The total spin of the ground state of a Heisenberg magnet on an open chain of four sites

Site i has spin sᵢ and spin vector Sᵢ (ħ = 1). How large can the total spin of a ground state be, and how much does a larger spin cost?
  (a) H = 2S₁·S₂ + S₂·S₃ + 2S₃·S₄, with all spins 3/2
  (b) H = 2S₁·S₂ − S₂·S₃ + 2S₃·S₄, with all spins 3/2
  (c) H = 5S₁·S₂ + 4S₂·S₃ + 5S₃·S₄, with spin 2 on sites 1 and 4; 3/2 on sites 2 and 3

Bounds are rounded outwards (lower ones down, upper ones up). Percentages come from the rounded numbers as printed.

(a) First take the state with
  the singlets S₁·S₂ = S₃·S₄ = −15/4
A bond between separate factors of the state gives ⟨Sᵢᶻ⟩⟨Sⱼᶻ⟩. This gives ⟨H⟩ = 2·(−15/4) + 2·(−15/4) = −15.

If the spins of two groups of sites add up to p ≥ q, the scalar product of their spin vectors is at least −q(p + 1). Two groups of sites whose spins add up to p and q have, at total spin S, a scalar product of at least [S(S+1) − p(p+1) − q(q+1)]/2. When a block's field μ equals one of its allowed values of S, S(S+1)/2 − μS is least there. A multiplet of spin 2 or more has a member with Σᵢ Sᵢᶻ ≥ 2. On it, write H as the sum of the left sides in
  (3/2)[S₁·S₂ − (S₁ + S₂)ᶻ] ≥ (3/2)[(2 − 2·(15/4))/2 − 1] = −45/8
  (3/2)[S₃·S₄ − (S₃ + S₄)ᶻ] ≥ −45/8
  (1/2)S₂·(S₁ + S₃) ≥ −(1/2)·(3/2)·4 = −3
  (1/2)S₃·(S₂ + S₄) ≥ −3
  (3/2)Σᵢ Sᵢᶻ ≥ 3
The shared terms add up: 3/2 + 1/2 = 2 for S₁·S₂, S₃·S₄; −3/2 + 3/2 = 0 for S₁ᶻ, S₂ᶻ, S₃ᶻ, S₄ᶻ; 1/2 + 1/2 = 1 for S₂·S₃. So its energy is at least −57/4 = −14.25.

Every ground state therefore has spin at most 1, and reaching spin 2 costs at least −57/4 + 15 = 3/4 = 0.75. Numerically (uncertified) the two energies are −16.074 and −12.386, so that is 20% of the true cost.

(b) First take the state with
  the singlets S₁·S₂ = S₃·S₄ = −15/4
This gives ⟨H⟩ = 2·(−15/4) + 2·(−15/4) = −15.

A multiplet of spin 2 or more has a member with Σᵢ Sᵢᶻ ≥ 2. On it, write H as the sum of the left sides in
  −S₂·S₃ ≥ −9/4
  2[S₁·S₂ − (S₁ + S₂)ᶻ] ≥ 2[(2 − 2·(15/4))/2 − 1] = −15/2
  2[S₃·S₄ − (S₃ + S₄)ᶻ] ≥ −15/2
  2Σᵢ Sᵢᶻ ≥ 4
Here −2 + 2 = 0 for S₁ᶻ, S₂ᶻ, S₃ᶻ, S₄ᶻ. So its energy is at least −53/4 = −13.25.

Every ground state therefore has spin at most 1, and reaching spin 2 costs at least −53/4 + 15 = 7/4 = 1.75. Numerically the two energies are −15.896 and −12.297, so that is 49% of the true cost.

(c) First take the state with
  S₁ + S₃ (spin 7/2) and S₂ + S₄ (spin 7/2) coupled to spin 0, with scalar product −63/4
In a group of sites at its largest spin p, Sᵢ acts as sᵢ/p times the group's spin, and an inner bond gives sᵢsⱼ. This gives ⟨H⟩ = 5·(−27/7) + 4·(−81/28) + 5·(−27/7) = −351/7 ≤ −50.1428.

A multiplet of spin 2 or more has a member with Σᵢ Sᵢᶻ ≥ 2. On it, write H as the sum of the left sides in
  3[S₁·S₂ − (3/2)(S₁ + S₂)ᶻ] ≥ 3[(15/4 − 6 − 15/4)/2 − 9/4] = −63/4
  3[S₃·S₄ − (3/2)(S₃ + S₄)ᶻ] ≥ 3[(15/4 − 15/4 − 6)/2 − 9/4] = −63/4
  2S₂·(S₁ + S₃) ≥ −2·(3/2)·(9/2) = −27/2
  2S₃·(S₂ + S₄) ≥ −27/2
  (9/2)Σᵢ Sᵢᶻ ≥ 9
Here 3 + 2 = 5 for S₁·S₂, S₃·S₄; −3·(3/2) + 9/2 = 0 for S₁ᶻ, S₂ᶻ, S₃ᶻ, S₄ᶻ; 2 + 2 = 4 for S₂·S₃. So its energy is at least −99/2 = −49.5.

Every ground state therefore has spin at most 1, and reaching spin 2 costs at least −99/2 + 351/7 = 9/14 ≥ 0.6428. Numerically the two energies are −51.620 and −46.042, so that is 12% of the true cost.